Free energy of the three-state Potts ferromagnet on the Union Jack lattice

The infinite Union Jack lattice has sites A and B in each cell (x,y). The bonds are A–A(1,0), A–A(0,1), A–B, A–B(−1,0), A–B(0,−1), A–B(−1,−1) and their translates, where a bare letter means cell 0. Each site has one of the colours a, b, c, and δᵢⱼ is 1 for equal colours and 0 otherwise. The Boltzmann weight has a factor (5/3)^δᵢⱼ for each bond. Z sums these weights on a box of N sites with free boundaries. Bound p = lim (ln Z)/N, which is −βf per site.

Bounds are rounded outwards (lower ones down, upper ones up). Gaps and percentages come from the printed numbers.

Give the states a, b, c independent probabilities (1/22, 10/11, 1/22) on A; (1/8, 3/4, 1/8) on B. By Gibbs–Bogoliubov, p is at least any state's entropy plus its mean log weight, here 0.55164 + 2.21694 ln(5/3), so p ≥ 1.6841.

Order the sites by y, then x, then letter, and write the weight as a product of one factor W per site, which depends on that site and on a few earlier ones, its shield. Summing over the last site turns its W into a number R(shield), and so on backwards, so each site multiplies Z by between min R and max R. Moving a positive factor from some sites in one W to their translates in another leaves p unchanged, and can make R more even. Each site is numbered 0, and its shield 1, 2, … is the first k of its list, but always includes those before the semicolon, with which it interacts.
A: B(−1,0), A(−1,0), B(0,−1), A(0,−1), B(−1,−1); B(1,−1), A(1,−1), B(2,−1), B(−2,0)
B: A; B(−1,0), B(1,−1), A(1,−1), B(0,−1), B(2,−1), A(2,−1), B(−2,0), A(−1,0)
Shield states are listed up to permuting the colours.

With nothing moved, only the sites that interact with site 0 matter.
A: W = (5/3)^(δ₀₁ + δ₀₂ + δ₀₃ + δ₀₄ + δ₀₅). The 41 sums run from R(aabbc) = 2×25/9 + 5/3 = 65/9 to R(aaaaa) = 3125/243 + 2 = 3611/243.
B: W = (5/3)^δ₀₁, and R = 5/3 + 2 = 11/3 always.
Hence 65/9 × 11/3 ≤ e^(2p) ≤ 3611/243 × 11/3, and 1.638 ≤ p ≤ 1.999.

At k = 1, move factors from 2,5 of A to 0,3 of A; 4,5 of A to 0,1 of A; 1,2 of A to 0,1 of B and 3,4 of A to 0,1 of B.
A: W = (5/3)^(δ₀₁ + δ₀₂ + δ₀₃ + δ₀₄ + δ₀₅) · (7/6)^(δ₀₁ + δ₀₃ − δ₂₅ − δ₄₅) · (5/6)^(δ₁₂ + δ₃₄). The 41 sums run from R(aabbc) = 2×2.2505 + 1.1574 ≈ 5.658 to R(ababa) = 6.30 + 2.78 + 1 = 10.08.
B: W = (5/3)^δ₀₁ · (6/5)^(2δ₀₁), and R = 12/5 + 2 = 22/5 always.
Hence, rounding outwards, 5.658 × 22/5 ≤ e^(2p) ≤ 10.08 × 22/5, and 1.607 ≤ p ≤ 1.897.

At k = 3, move factors from 2,5 of A to 0,3 of A; 4,5 of A to 0,1 of A; 1,2 of A to 0,1 of B; 1,3 of A to 0,3 of B and 3,4 of A to 0,1 of B.
A: W = (5/3)^(δ₀₁ + δ₀₂ + δ₀₃ + δ₀₄ + δ₀₅) · (7/6)^(δ₀₁ + δ₀₃ − δ₂₅ − δ₄₅) · (5/6)^(δ₁₂ + δ₁₃ + δ₃₄). The 41 sums run from R(aabbc) = 2×2.2505 + 1.1574 ≈ 5.658 to R(ababa) = 5.251 + 2.315 + 0.833 = 8.399.
B: W = (5/3)^δ₀₁ · (6/5)^(2δ₀₁ + δ₀₃), so R(aaa) = R(aba) = 72/25 + 2 = 122/25, R(aab) = R(abb) = R(abc) = 12/5 + 6/5 + 1 = 23/5.
Hence, rounding outwards, 5.658 × 23/5 ≤ e^(2p) ≤ 8.400 × 122/25, and 1.629 ≤ p ≤ 1.857.

Next, arbitrary moved factors are optimized for each side separately, the lower one by a local search. The upper bound is then the Markov entropy decomposition, which replaces the entropy per site by that of a site given its shield. Gaps are relative to Δ = p − 1.6094, the gain over uniformly random states, which is 0.134 at the midpoint of the best bounds.
k | shield states | p ≥ | p ≤ | gap/Δ | time
1 | 42 | 1.693 | 1.864 | 128% | 0.2 s
2 | 43 | 1.696 | 1.833 | 102% | 0.3 s
3 | 46 | 1.699 | 1.830 | 98% | 0.2 s
4 | 55 | 1.701 | 1.816 | 86% | 0.2 s
5 | 82 | 1.708 | 1.796 | 66% | 0.2 s
6 | 244 | 1.711 | 1.791 | 60% | 0.6 s
7 | 730 | 1.717 | 1.768 | 38% | 5 s
8 | 2,188 | 1.722 | 1.766 | 33% | 14 s
9 | 6,562 | 1.728 | 1.758 | 22% | 24 s

Adding A(1,−1) for A and A(2,−1) for B at k = 7 divides the gap by 1.6, while adding B(1,−1) for B at k = 3 removes 4.4% of it. The Bethe approximation, 1.7075, lies 15% of Δ below the best lower bound. At k = 6, the upper bound is 1.999 with nothing moved, no better with one-site factors, 1.795 with pairs, 1.793 with triples and 1.791 with four-site factors, as with all factors.

The local distribution that attains the k = 9 upper bound has, uncertified, ⟨δᵢⱼ⟩ = 0.609, against 0.739 in the product state. With the weight (5/3)^(δᵢⱼ) changed to w^(δᵢⱼ), w = 5/4 gives p ≤ 1.342 and w = 20/9 gives p ≤ 2.443. As p is convex in ln w, with slope 3⟨δᵢⱼ⟩, chords to p ≥ 1.728 prove 0.44 ≤ ⟨δᵢⱼ⟩ ≤ 0.83, averaged over bonds. For the entropy s = p − 3⟨δᵢⱼ⟩ ln(5/3) that means 0.45 ≤ s ≤ 1.09, out of ln 3 = 1.099.